The saturation field of the spin-3/2 XX chain with single-ion anisotropy and biquadratic exchange

Each site n ∈ ℤ has a spin Sₙ of length 3/2 (ħ = 1), and

H = H₀ − h Sᶻ_total, with H₀ = Σₙ [SˣₙSˣₙ₊₁ + SʸₙSʸₙ₊₁ − 0.5 (Sᶻₙ)² − 0.2 (Sₙ·Sₙ₊₁)²].

Bracket h_sat, the least h at which the polarized state is a ground state.

Bounds, and their ratios to the one-magnon threshold h₁, are rounded outwards (lower ones down, upper ones up). Those ratios and the excesses come from the printed numbers.

The polarized state has ⟨H₀⟩ = −0.5 × 9/4 − 0.2 × 81/16 = −2.1375 per site. A magnon (one spin lowered by a step) of momentum k costs h + T(k), with T(k) = 1.9 + 2.1 cos k.

With u = cos k, h + T = h + 2.1u + 1.9. This is h + 4 at k = 0 and h − 0.2 at k = π. Over all k, the largest root in h occurs at k = π. Below it a magnon lowers the energy, so h_sat ≥ h₁ = 0.2, where h + T = 2.1(u + 1).

N magnons that change H₀ by E prove h_sat ≥ −E/N. A site named twice is lowered twice. On Bloch sums of the magnon pairs S₁S₁, S₁S₂, S₁S₃ and S₁S₄ with momentum 0, H₀ changes by [[0.4, 2.2√3, 0, 0], [2.2√3, 2.7, 2.1, 0], [0, 2.1, 3.8, 2.1], [0, 0, 2.1, 3.8]], with lowest level at most −2.7156, so h_sat ≥ 1.3578, above h₁. Each row below limits the span from the first magnon to the last, in sites, which cramps the larger N.

N | greatest span | states | momentum | mean span | h_sat ≥ | above h₁?
2 | 48 | 49 | 0 | 0.5 | 1.3600 | yes
3 | 24 | 325 | π | 0.9 | 1.7683 | yes
4 | 12 | 454 | 0 | 2.4 | 1.6314 | yes
5 | 8 | 478 | π | 3.4 | 1.7129 | yes
6 | 6 | 392 | 0 | 3.9 | 1.7622 | yes

The three magnons favour S₁S₁S₁ (37%), S₁S₁S₂ (22%) and S₁S₂S₂ (22%), with the rest spread over other configurations. A matrix-product state of bond dimension 16 has ⟨H₀⟩ ≤ −4.07608 and ⟨Sᶻ⟩ ≥ 0.47554 per site, which gives h_sat ≥ (−2.1375 + 4.07608)/(1.5 − 0.47554) ≥ 1.8922.

From above, H is the sum of the translates of

K = Sˣ₁Sˣ₂ + Sʸ₁Sʸ₂ − (1/4) [(Sᶻ₁)² + (Sᶻ₂)²] − (1/5) (S₁·S₂)² − h[(1/2) (Sᶻ₁ + Sᶻ₂)],

whose polarized state lies below all its states with 1, 2, 3 and 4 magnons beyond h ≈ 0.200, 2.211, 2.5624 and 1.106 respectively (no larger number needs more than the highest of these), so h_sat ≤ 2.563. Longer runs of sites, and added terms that cancel between translates, give these upper bounds:

cluster | equal shares | best terms added | excess over 1.8922 | time
S₁S₂ | 2.563 | 2.563 | 35% | 0.06 s
S₁S₂S₃ | 2.518 | 2.204 | 16% | 0.1 s
S₁…S₄ | 2.351 | 1.970 | 4.1% | 0.3 s

So 1.8922 ≤ h_sat ≤ 1.970, which is 9.4 to 9.9 times h₁. The lower bound comes from the matrix-product state, and the upper from the row S₁…S₄, by separate certificates that are not printed.